Bottom of the lowest band, from local energies, in a body-centred tetragonal lattice with space group I4/mmm

A particle in the infinite continuum has H = −∇² + V, where

V = 2 C₁
C₁ = cos x cos z + cos y cos z

The coordinates are the phases bᵢ·r of the conventional cell's reciprocal basis, so ∇² = ∂x² + ∂y² + 1.5∂z², with energies in units of ħ²b₁²/2m. Reciprocal vectors G = (h, j, l) have integer entries with h + j + l even, and |G|² = h² + j² + 1.5l². Bound the least energy E₀, which is measured from V's mean.

Bounds are rounded outwards (lower ones down, upper ones up). Percentages come from the printed numbers.

Term by term, V ≥ v = −(2×2) = −4. To improve on E₀ ≥ −4, write H = (∇ + ∇S)†·(∇ + ∇S) + ε, with S real and periodic. Here ε = V + ∇²S − |∇S|² is the local energy of exp(−S). The first term is nonnegative and annihilates exp(−S), so min ε ≤ E₀ ≤ max ε (Barta).

Build S from C₁. Each symmetrized wave C below has −∇²C = tC, so its coefficient in ∇Cᵢ·∇Cⱼ is that in CᵢCⱼ times (tᵢ + tⱼ − t)/2.

wave | t | size at most
C₁ | 2.5 | 2
C₂ = cos x cos y | 2 | 1
C₃ = cos 2x + cos 2y | 4 | 2
C₄ = cos 2z | 6 | 1
C₅ = cos x cos y cos 2z | 8 | 1
C₆ = cos 2x cos 2z + cos 2y cos 2z | 10 | 2

C₁² = 1/2 + C₂ + (1/4) C₃ + (1/2) C₄ + C₅ + (1/4) C₆, so |∇C₁|² = 5/4 + (3/2) C₂ + (1/8) C₃ − (1/4) C₄ − (3/2) C₅ − (5/8) C₆

For S = s₁C₁, ε has mean −1.25 s₁², and its terms include C₁ times 2 − 2.5 s₁.

The coefficient 0.8 would make ∇²S cancel V. Tuned for a term-by-term estimate, S = 0.42 C₁ gives
ε = −0.2205 + 0.95 C₁ − 0.2646 C₂ − 0.02205 C₃ + 0.0441 C₄ + 0.2646 C₅ + 0.11025 C₆.
The waves add up to at most 2.7379 in size, so E₀ ≥ −2.959.

Tuned for the true minimum, S = 0.46 C₁ gives
ε = −0.2645 + 0.85 C₁ − 0.3174 C₂ − 0.02645 C₃ + 0.0529 C₄ + 0.3174 C₅ + 0.13225 C₆.
At (0, 0, π), ε ≈ −1.700, and subdivision proves −1.839 ≤ ε ≤ 1.71 everywhere.

Since min ε is concave in S, it can be maximized numerically, and then proved by subdivision. The listed waves join S in order of their terms' sizes in the last ε above. The shortfall is measured from the upper end of −0.8968 ≤ E₀ ≤ −0.8967, which Ritz's method and a Schur complement give in 855 fully symmetric functions (the ground state is positive, so it has that symmetry).

waves in S | rounded coefficient of C₁ | E₀ ≥ | relative shortfall | time
C₁ | 0.47 | −1.839 | 105% | 29 ms
+ C₂, C₅ | 0.60 | −1.237 | 38% | 0.1 s
+ C₃, C₄, C₆ | 0.63 | −1.132 | 26% | 0.8 s
+ 6 more from the previous row's ε | 0.71 | −0.994 | 11% | 0.5 s
+ 12 more from the previous row's ε | 0.77 | −0.919 | 2.5% | 0.8 s

The dual of the first row minimizes the energy over densities subject only to the uncertainty relation ⟨−∇²⟩ ≥ (25/16) ⟨C₁⟩²/⟨5/4 + (3/2) C₂ + (1/8) C₃ − (1/4) C₄ − (3/2) C₅ − (5/8) C₆⟩. These means are uncertified:

mean of | relaxed density | ground state
C₁ | −1.3 | −0.9
−∇² | 0.76 | 0.92

Second-order perturbation theory gives −2²×(1/2)/2.5 ≈ −0.8000, which is provably too high, by about 11% of |E₀|.